Bounding H² instead of H: five Pauli strings on four qubits

Each site has a spin ½ with Pauli matrices X, Y, Z, and a string is a product of these. Enclose the lowest eigenvalue E₀ of
  (a) H = 2X₁X₃ − 2Y₁Y₄ + X₂Z₃ − 2Z₂Z₃ − 2X₁Z₂Y₄
  (b) H = X₁X₃ − 2Y₁Y₄ − X₂Z₃ + 2Z₂Z₃ + X₁Z₂Y₄
  (c) H = X₁X₃ + Y₁Y₄ + 3X₂Z₃ + 3Z₂Z₃ − 3X₁Z₂Y₄

Bounds are rounded outwards (lower ones down, upper ones up). Percentages come from the rounded numbers as printed.

(a) A sum Σ aP of mutually anticommuting strings squares to Σ a², so it is at least −√(Σ a²). Splitting the terms into such groups,
  2X₁X₃ + X₂Z₃ − 2Z₂Z₃ ≥ −√(4 + 1 + 4) = −3
  −2Y₁Y₄ − 2X₁Z₂Y₄ ≥ −√(4 + 4) = −2√2
and E₀ ≥ −3 − 2√2 ≥ −5.8285.

In H², only commuting pairs leave cross terms:
  2(2X₁X₃)(−2X₁Z₂Y₄) = −8Z₂X₃Y₄
  2(−2Y₁Y₄)(X₂Z₃) = −4Y₁X₂Z₃Y₄
  2(−2Y₁Y₄)(−2Z₂Z₃) = 8Y₁Z₂Z₃Y₄
  2(−2Z₂Z₃)(−2X₁Z₂Y₄) = 8X₁Z₃Y₄
So H² = 17 − 8Z₂X₃Y₄ − 4Y₁X₂Z₃Y₄ + 8Y₁Z₂Z₃Y₄ + 8X₁Z₃Y₄.

Grouping again,
  −8Z₂X₃Y₄ + 8X₁Z₃Y₄ + 8Y₁Z₂Z₃Y₄ ≤ √(64 + 64 + 64) = 8√3
  −4Y₁X₂Z₃Y₄ ≤ 4
Thus H² ≤ 21 + 8√3 and E₀ ≥ −5.904.

Squaring once more helps. B = H² − 17 has B² = 208 + 64Y₁Y₂Y₃, where
  64Y₁Y₂Y₃ ≤ 64
so B ≤ 4√17 and E₀ ≥ −5.7873.

For an upper bound, start from the uniform mixture with Z₂Z₃ = X₁Z₂Y₄ = 1. With c = cos θ and s = sin θ, U = exp(iθG/2) has U†PU = cP + i·sPG if P anticommutes with G. Apply U in turn for
  G = Z₁Z₂, c₁ = 21/29, s₁ = −20/29
  G = X₁Z₂Y₃, c₂ = 15/17, s₂ = 8/17
  G = Y₂, c₃ = 24/25, s₃ = 7/25
Only products of the fixed strings have nonzero means in the starting state, so ⟨X₁X₃⟩ = −s₂ = −8/17, ⟨Y₁Y₄⟩ = −s₁c₂ = 300/493, ⟨X₂Z₃⟩ = −c₂s₃ = −21/85, ⟨Z₂Z₃⟩ = c₂c₃ = 72/85, ⟨X₁Z₂Y₄⟩ = c₁c₃ = 504/725. This gives ⟨H⟩ = 2·(−8/17) − 2·(300/493) − 21/85 − 2·(72/85) − 2·(504/725) ≤ −5.4897.

Hence −5.7873 ≤ E₀ ≤ −5.4897, a gap of 5.4% of the trial energy's depth below the spectrum's mean (at 0). Numerically (uncertified) E₀ ≈ −5.78726, so the upper bound has over 99% of the slack.

(b) Grouping the terms,
  X₁X₃ − X₂Z₃ + 2Z₂Z₃ ≥ −√(1 + 1 + 4) = −√6
  −2Y₁Y₄ + X₁Z₂Y₄ ≥ −√(4 + 1) = −√5
and E₀ ≥ −√5 − √6 ≥ −4.6856.

The cross terms are
  2(X₁X₃)(X₁Z₂Y₄) = 2Z₂X₃Y₄
  2(−2Y₁Y₄)(−X₂Z₃) = 4Y₁X₂Z₃Y₄
  2(−2Y₁Y₄)(2Z₂Z₃) = −8Y₁Z₂Z₃Y₄
  2(2Z₂Z₃)(X₁Z₂Y₄) = 4X₁Z₃Y₄
So H² = 11 + 2Z₂X₃Y₄ + 4Y₁X₂Z₃Y₄ − 8Y₁Z₂Z₃Y₄ + 4X₁Z₃Y₄.

Grouping again,
  4X₁Z₃Y₄ + 4Y₁X₂Z₃Y₄ − 8Y₁Z₂Z₃Y₄ ≤ √(16 + 16 + 64) = 4√6
  2Z₂X₃Y₄ ≤ 2
Thus H² ≤ 13 + 4√6 and E₀ ≥ −4.7748.

Squaring once more helps. B = H² − 11 has B² = 100 + 16Y₁Y₂Y₃, where
  16Y₁Y₂Y₃ ≤ 16
so B ≤ 2√29 and E₀ ≥ −4.6659.

For an upper bound, start from the uniform mixture with Z₂Z₃ = −1, Y₁Y₄ = 1. Apply U in turn for
  G = Y₂, c₁ = 15/17, s₁ = 8/17
  G = Z₁Z₂, c₂ = 12/13, s₂ = −5/13
  G = X₁Z₂Y₃, c₃ = 40/41, s₃ = −9/41
Then ⟨X₁X₃⟩ = c₁s₃ = −135/697, ⟨Y₁Y₄⟩ = c₂c₃ = 480/533, ⟨X₂Z₃⟩ = s₁c₂ = 96/221, ⟨Z₂Z₃⟩ = −c₁c₃ = −600/697, ⟨X₁Z₂Y₄⟩ = s₂ = −5/13. This gives ⟨H⟩ = −135/697 − 2·(480/533) − 96/221 + 2·(−600/697) − 5/13 ≤ −4.5354.

Hence −4.6659 ≤ E₀ ≤ −4.5354, a gap of 2.9% of the trial energy's depth below the spectrum's mean (at 0). Numerically E₀ ≈ −4.66587, so the upper bound has over 99% of the slack.

(c) Grouping the terms,
  X₁X₃ + 3X₂Z₃ + 3Z₂Z₃ ≥ −√(1 + 9 + 9) = −√19
  Y₁Y₄ − 3X₁Z₂Y₄ ≥ −√(1 + 9) = −√10
and E₀ ≥ −√10 − √19 ≥ −7.5212.

The cross terms are
  2(X₁X₃)(−3X₁Z₂Y₄) = −6Z₂X₃Y₄
  2(Y₁Y₄)(3X₂Z₃) = 6Y₁X₂Z₃Y₄
  2(Y₁Y₄)(3Z₂Z₃) = 6Y₁Z₂Z₃Y₄
  2(3Z₂Z₃)(−3X₁Z₂Y₄) = −18X₁Z₃Y₄
So H² = 29 − 6Z₂X₃Y₄ + 6Y₁X₂Z₃Y₄ + 6Y₁Z₂Z₃Y₄ − 18X₁Z₃Y₄.

Grouping again,
  −18X₁Z₃Y₄ + 6Y₁X₂Z₃Y₄ + 6Y₁Z₂Z₃Y₄ ≤ √(324 + 36 + 36) = 6√11
  −6Z₂X₃Y₄ ≤ 6
Thus H² ≤ 35 + 6√11 and E₀ ≥ −7.4095.

Squaring once more helps. B = H² − 29 has B² = 432 − 72Y₁Y₂Y₃, where
  −72Y₁Y₂Y₃ ≤ 72
so B ≤ 6√14 and E₀ ≥ −7.1729.

For an upper bound, take these blocks side by side (unnormalized, with Z = 1 on ↑):
  (2 − i)|↑↑↑⟩ + (−3 + 6i)|↑↑↓⟩ − 7|↑↓↑⟩ + (−2 + i)|↑↓↓⟩ + (−1 − 2i)|↓↑↑⟩ + 7i|↓↑↓⟩ + (6 + 3i)|↓↓↑⟩ + (1 + 2i)|↓↓↓⟩ on sites 1, 2 and 3, with ⟨Y₁⟩ = ⟨X₂Z₃⟩ = −1/2, ⟨X₁Z₂⟩ = 21/26, ⟨X₁X₃⟩ = −4/13, ⟨Z₂Z₃⟩ = −21/26
  |↑⟩ + i|↓⟩ on site 4, with ⟨Y₄⟩ = 1
A term's mean is the product of its parts' means in the blocks. This gives ⟨H⟩ = −4/13 − 1/2 + 3·(−1/2) + 3·(−21/26) − 3·(21/26) = −93/13 ≤ −7.1538.

Hence −7.1729 ≤ E₀ ≤ −7.1538, a gap of 0.27% of the trial energy's depth below the spectrum's mean (at 0). Numerically E₀ ≈ −7.17286, so the upper bound has over 99% of the slack.